Frustrating spins 1/2 on a polyhedron of 3 triangles, 3 quadrilaterals and 1 pentagon

All 8 sites have spin s = 1/2. H = Σ J Sᵢ·Sⱼ over 13 bonds:
J = 1 on 1–2, 1–6, 2–3, 2–7, 3–4, 4–5, 4–8, 5–6, 6–7, 6–8
J = x on 1–3, 3–5, 7–8
As x rises from 0, bound the first point x* at which the ground state's total spin changes.

Bounds are rounded outwards (lower ones down, upper ones up), and the intercepts and slopes of the states' lines are rounded up. Percentages come from the printed bounds.

Write H = A + xB. For x ≤ 0, Lieb–Mattis applies to the sublattices {1,3,5,7,8} and {2,4,6}, of spins 5×1/2 = 5/2 and 3×1/2 = 3/2, so S = 1. Let E be the lowest energy with S = 1, and F that of the other 4 sectors. Certified diagonalization (<0.1 s) gives, at x = 0:
S | multiplets | energy ≥ | slope ⟨B⟩ ≤
0 | 14 | −3.001 | −0.555
1 | 28 | −3.874 | 0.649
2 | 20 | −2.427 | 0.657
3 | 7 | −0.281 | 0.736
4 | 1 | 2.499 | 0.751

Split B into solvable pieces, with S(…) summing spins:
  S₃·S(1,5) ≥ −(1/2)×(1 + 1) = −1
  S₇·S₈ ≥ −(1/2)×(1/2 + 1) = −0.75
So B ≥ −1 − 0.75 = −1.75. By Weyl, F ≥ −3.001 − 1.75x while E's state at x = 0 gives E ≤ −3.873 + 0.649x, so x* ≥ 0.872/2.399 ≥ 0.363.

E and F are concave, so they lie above their chords and below their states' lines ⟨A⟩ + x⟨B⟩. The spin holds while one of E's lines is under F's chords, and has changed once one of F's lines is under E's chords. A coarse scan first finds the spin changed at x = 1, so start there.
x = 1: E ≥ −3.292 with line −3.72 + 0.429x, and F ≥ −3.932 (S = 0) with line −2.846 − 1.085x.
  −3.873 + 0.649x minus F's chord is −0.872 at 0 and 0.708 at 1, so x* ≥ 1×0.872/1.58 ≥ 0.551.
  −2.846 − 1.085x minus E's chord is 1.028 at 0 and −0.639 at 1, so x* ≤ 1×1.028/1.667 ≤ 0.617.
x = 0.6: E ≥ −3.502 with line −3.85 + 0.582x, and F ≥ −3.521 (S = 0) with line −2.937 − 0.972x.
  −3.85 + 0.582x minus F's chord is −0.849 at 0 and 0.0202 at 0.6, so x* ≥ 0.6×0.849/0.8692 ≥ 0.5860.
  −2.937 − 0.972x minus E's chord is 0.937 at 0 and −0.0182 at 0.6, so x* ≤ 0.6×0.937/0.9552 ≤ 0.5886.
x = 0.587: E ≥ −3.5091 with line −3.8518 + 0.5839x, and F ≥ −3.5081 (S = 0) with line −2.9392 − 0.9688x.
  [0, 0.587] is safe: at worst, at 0.587, −3.5090 < −3.5081.
  −3.8518 + 0.5839x minus F's chord is −0.0009507 at 0.587 and 0.01954 at 0.6, so x* ≥ 0.587 + 0.013×0.0009507/0.0204907 ≥ 0.5876.
  −2.9392 − 0.9688x minus E's chord is 0.0012144 at 0.587 and −0.01848 at 0.6, so x* ≤ 0.587 + 0.013×0.0012144/0.0196944 ≤ 0.5879.

So 0.5876 ≤ x* ≤ 0.5879. The width is 0.051% of the lower end, and Weyl's bound reached 62% of that end. To first order in x, S = 0 would cross at (−3.001 + 3.874)/(0.649 + 0.555) ≈ 0.725. Classical spins start to cant near 0.571. Further diagonalization finds a ground state with S = 0 at x = 0.589, 1, 1.5, 2, 3, 5 and 10.